A correlation in the four-state Potts antiferromagnet on the square–octagon lattice

The infinite square–octagon lattice has sites A, B, C and D in each cell (x,y). The bonds are A–B, A–C, A–D(0,−1), B–C(−1,0), B–D, C–D and their translates, where a bare letter means cell 0. Each site has one of the colours a, b, c, d, and δᵢⱼ is 1 for equal colours and 0 otherwise. The Boltzmann weight has a factor (1/8)^δᵢⱼ for each bond. Bound ⟨δᵢⱼ⟩ on sites A and C, averaged over the lattice's symmetries, in any periodic Gibbs state.

Bounds are rounded outwards (lower ones down, upper ones up), and the gaps between them come from the printed numbers.

Averaging over lattice symmetries and permuting the colours keeps a state Gibbs. In a Gibbs state any finite set of free sites has Boltzmann probabilities given its boundary (the Dobrushin–Lanford–Ruelle equations), but the boundary's distribution is unknown. So any quantity's average lies between its least and greatest conditional mean, and terms that average to zero by symmetry may be added to it first. The tables give these conditional means, with one boundary state for each distinct row of means, and in each ⟨X⟩ is the wanted average.

Let site 0 = A be free, with the boundary 1 = B, 2 = C, 3 = D(0,−1). Take X = (δ₀₁ + δ₀₂)/2.
boundary | odds a:b:c:d | X
aaa | 1:512:512:512 | 1/1537
aab | 1:8:64:64 | 1/137
aba | 1:8:64:64 | 9/274
abc | 1:1:1:8 | 1/11
X is least at aaa, so ⟨X⟩ ≥ 1/1537. X is greatest at abc, so ⟨X⟩ ≤ 1/11.

Let sites 0 = A and 1 = B be free, with the boundary 2 = C, 3 = D(0,−1), 4 = C(−1,0), 5 = D. Take X = δ₀₁ and Y = (δ₀₂ + δ₁₅)/2. By symmetry ⟨X⟩ = ⟨Y⟩.
boundary | X | Y | X − (2/5)(X − Y) | X + (1/3)(X − Y)
aaaa | 0.058 | 0.007 | 0.038 | 0.075
aaab | 0.054 | 0.031 | 0.045 | 0.062
aaba | 0.054 | 31/747 | 0.049 | 0.058
aabb | 0.03470 | 0.00457 | 0.02265 | 0.045
aabc | 9/323 | 74/2907 | 0.027 | 0.029
abab | 65/841 | 137/1682 | 0.079 | 383/5046
abac | 1/25 | 1/18 | 0.046 | 0.035
abbc | 1/25 | 88/2025 | 0.041 | 0.039
abca | 1/25 | 0.068 | 0.051 | 0.031
abcd | 1/74 | 11/296 | 0.023 | 0.006
X − (2/5)(X − Y) is least at aabb, so ⟨X⟩ ≥ 0.0226. X + (1/3)(X − Y) is greatest at abab, so ⟨X⟩ ≤ 383/5046.

Let sites 0 = A, 1 = B and 2 = C be free, with the boundary 3 = D(0,−1), 4 = C(−1,0), 5 = D, 6 = B(1,0). Take X = (δ₀₁ + δ₀₂)/2, Y = δ₀₅, V = δ₁₂ and W = (δ₁₅ + δ₂₅)/2. By symmetry ⟨Y⟩ = ⟨V⟩ and ⟨X⟩ = ⟨W⟩.
boundary | X | Y | V | W | X + (2/51)(Y − V) − (11/39)(X − W) | X + (1/25)(Y − V) + (2/23)(X − W)
aaaa | 0.054 | 0.076 | 0.432 | 0.007 | 0.027 | 0.044
aaab | 0.0526 | 0.0713 | 0.4041 | 0.0393 | 0.036 | 0.040
aaba | 0.0427 | 0.5128 | 0.4881 | 0.0460 | 0.045 | 0.043
aabb | 0.0375 | 0.4987 | 0.3617 | 0.0259 | 0.040 | 0.044
aabc | 0.0376 | 0.4683 | 0.2879 | 0.0462 | 0.047 | 0.0441
abab | 0.0427 | 0.0641 | 0.4881 | 0.0689 | 0.033 | 0.023
abac | 0.056 | 0.069 | 0.326 | 0.074 | 0.051 | 0.044
abbb | 0.031 | 0.481 | 0.388 | 0.004 | 0.027 | 0.037
abbc | 0.030 | 0.449 | 0.378 | 81/3425 | 0.031 | 0.033
abcb | 0.023 | 0.406 | 0.461 | 81/1850 | 0.0267 | 0.019
abcd | 0.032 | 0.428 | 0.334 | 0.046 | 0.040 | 0.035
X + (2/51)(Y − V) − (11/39)(X − W) is least at abcb, so ⟨X⟩ ≥ 0.0267. X + (1/25)(Y − V) + (2/23)(X − W) is greatest at aabc, so ⟨X⟩ ≤ 0.0441.

Using every such identity gives a linear program for the boundary states' probabilities. Each row below adds one set of free sites, which replaces any that it contains. Gaps are relative to |⟨δᵢⱼ⟩ − 1/4|, the distance from random states, which is 0.214 at the last row's midpoint.
region added | unknowns | ⟨δᵢⱼ⟩ ≥ | ⟨δᵢⱼ⟩ ≤ | gap | time
each single site | 4 | 0.0006 | 0.091 | 42% | <0.01 s
A, B | 11 | 0.024 | 0.076 | 24% | <0.01 s
D(0,−1), A | 20 | 0.024 | 0.076 | 24% | 0.01 s
A, B, C | 20 | 0.026 | 0.044 | 8.4% | 0.02 s
B(0,−1), D(0,−1), A | 62 | 0.027 | 0.041 | 6.5% | 0.07 s
A, B, C, D | 58 | 0.027 | 0.041 | 6.5% | 0.05 s
A, B, C, D, A(0,1) | 31 | 0.0324 | 0.0395 | 3.3% | 0.5 s

In row 6, the range is [0.026, 0.044] from one region and its own symmetries alone, the same with identities between single sites and [0.027, 0.041] with those between pairs. The largest shifts, in total variation, that each neighbour alone can cause in a site's distribution sum to as much as 3×7/11 ≈ 1.91, so Dobrushin's criterion does not apply. With the weight (1/8)^(δᵢⱼ) changed to w^(δᵢⱼ), row 6 gives [0.013, 0.023] at w = 1/15, [0.048, 0.064] at w = 1/5 and [0.088, 0.101] at w = 1/3.